Density-matrix conditions for a seven-site cluster with 17 bonds in the Hubbard model

The seven sites have one orbital each, and the 17 bonds are 1–2–3–4–5–6, 1–5, 1–6, 1–7, 2–4, 2–6, 2–7, 3–5, 3–6, 3–7, 4–6, 4–7 and 5–7. The Hamiltonian is H = −t Σ hᵢⱼ + U Σ nᵢ↑nᵢ↓, where hᵢⱼ = Σσ (c†ᵢσ cⱼσ + h.c.) hops along a bond. Here t = −1 and U = 3, so energies are in units of |t|.

We bound E₀, the lowest energy of this finite lattice model with six electrons and any spin, by minimizing ⟨H⟩ under conditions that every two-electron density matrix obeys. The dual solutions are verified in interval arithmetic.

Bounds are rounded outwards (lower ones down, upper ones up). Gaps, gains and their percentages come from the printed numbers.

The one-electron levels are −2.246, −2, −1, 0 (twice), 0.365 and 4.881, so six free electrons close a shell below a gap of 1.000. The best determinant found, with Sᶻ = 1, gives E₀ ≤ −6.401 and a Lanczos vector of spin 0 over 1225 determinants gives E₀ ≤ −7.174, a correlation energy of 0.773.

Averaged over spin rotations and the 16 permutations of the sites that preserve H, the one- and two-electron density matrices have 114 distinct entries, which fix ⟨H⟩ and are tied by ⟨Σnᵢ⟩ = 6 and ⟨c†c(Σnᵢ − 6)⟩ = 0. Condition D asks for ⟨A†A⟩ ≥ 0 for every combination A of products cc, which gives blocks of 28 singlet and 21 triplet pairs. Alone, it lets all 15 electron pairs take the ground state of two electrons with the one-body terms divided by 5. That energy is at least −0.8041 for a singlet and −0.8492 for a triplet, so E₀ ≥ 15×(−0.8492) = −12.7380. This puts 3.00 electrons in one orbital.

Q does the same for c†c†, and G for c†c less a constant, with 49 charge and 49 spin operators. T1 and T2 ask for ⟨A†A + AA†⟩ ≥ 0 with A made of ccc or of c†cc, in which three-electron terms cancel; T2 has 343 spin-½ and 147 spin-3/2 operators. Symmetry splits the blocks further.

conditions | largest block | seconds | E₀ ≥ | gap/correlation energy
DQ | 10 | 0.05 | −8.230 | 137%
DG | 13 | 0.07 | −7.692 | 67%
DQG | 13 | 0.08 | −7.534 | 47%
DQG + T1 | 22 | 0.1 | −7.348 | 23%
DQG + T2 terms within a bond | 24 | 0.1 | −7.527 | 46%
DQG + T2 terms on any two sites | 33 | 0.2 | −7.507 | 43%
DQG + T1 + T2 | 69 | 0.7 | −7.258 | 11%

The optima found violate the missing conditions by these lowest eigenvalues, for A with a unit vector of coefficients over distinct products of spin orbitals.

optimum | Q (singlet, triplet) | G (charge, spin) | T1 (spin ½, 3/2) | T2 (spin ½, 3/2)
D | −2.0, −0.50 | −6.0, −1.0 | −2.0, −0.50 | −6.0, −1.0
DQ | imposed | −0.16, −0.26 | −0.12, −0.062 | −0.31, −0.29
DG | −0.077, −0.015 | imposed | −0.11, −0.048 | −0.13, −0.056
DQG | imposed | imposed | −0.058, −0.018 | −0.094, −0.050
DQG + T1 | imposed | imposed | imposed | −0.027, −0.017

A most violated T2 operator at the DQG optimum has 3%, 57% and 40% of its weight on one, two and three sites. Of the 0.276 that T1 and T2 gain together, T1 alone brings 67% and T2 within bonds 3%. Taking one block out of DQG lowers its unrounded bound by 0.276 for D's singlets, 0.145 for G's spin block, 0.121 for Q's singlets, 0.016 for G's charge block and 0.007 for D's triplets, and by under 0.001 for Q's triplets. Some of the uncertified optimal moments compare with the symmetry-averaged trial state's as follows.

moment | DQ | DQG | all five | trial state
⟨n₁⟩ | 0.789 | 0.799 | 0.779 | 0.785
⟨n₂⟩ | 0.795 | 0.809 | 0.786 | 0.719
⟨n₃⟩ | 1.015 | 0.983 | 1.039 | 1.169
⟨n₁↑n₁↓⟩ | 0.033 | 0.052 | 0.078 | 0.106
⟨n₂↑n₂↓⟩ | 0.022 | 0.052 | 0.060 | 0.050
⟨n₃↑n₃↓⟩ | 0.097 | 0.108 | 0.160 | 0.251
⟨h₁₂⟩ | −0.714 | −0.675 | −0.703 | −0.768
⟨h₂₃⟩ | −0.381 | −0.402 | −0.400 | −0.379
⟨h₂₆⟩ | −0.543 | −0.547 | −0.535 | −0.522
⟨h₃₄⟩ | −1.089 | −0.856 | −1.019 | −1.413
⟨S₁·S₂⟩ | −0.154 | −0.074 | −0.075 | −0.074
⟨S₂·S₃⟩ | −0.050 | −0.036 | −0.025 | −0.013
⟨S₂·S₆⟩ | −0.073 | −0.048 | −0.039 | −0.028
⟨S₃·S₄⟩ | −0.358 | −0.121 | −0.209 | −0.382
natural occupation 2 | 1.877 | 1.843 | 1.839 | 1.876
natural occupation 3 | 1.560 | 1.411 | 1.549 | 1.855
natural occupation 4 | 0.256 | 0.322 | 0.268 | 0.138
natural occupation 5 | 0.256 | 0.322 | 0.268 | 0.106

As U varies, the first three rungs give these lower bounds.

U | best determinant | trial spin | E₀ ≤ | DQ | DG | DQG | last gap/correlation energy
−4 | −16.719 | 0 | −17.827 | −61.966 | −18.067 | −18.049 | 20%
1 | −9.079 | 0 | −9.178 | −9.385 | −9.205 | −9.193 | 15%
2 | −7.684 | 0 | −8.077 | −8.656 | −8.274 | −8.175 | 25%
4 | −5.790 | 0 | −6.451 | −7.979 | −7.314 | −7.153 | 106%
8 | −5.044 | 1 | −5.263 | −7.525 | −6.609 | −6.473 | 553%
16 | −4.880 | 2 | −4.886 | −7.251 | −6.220 | −6.109 | 20383%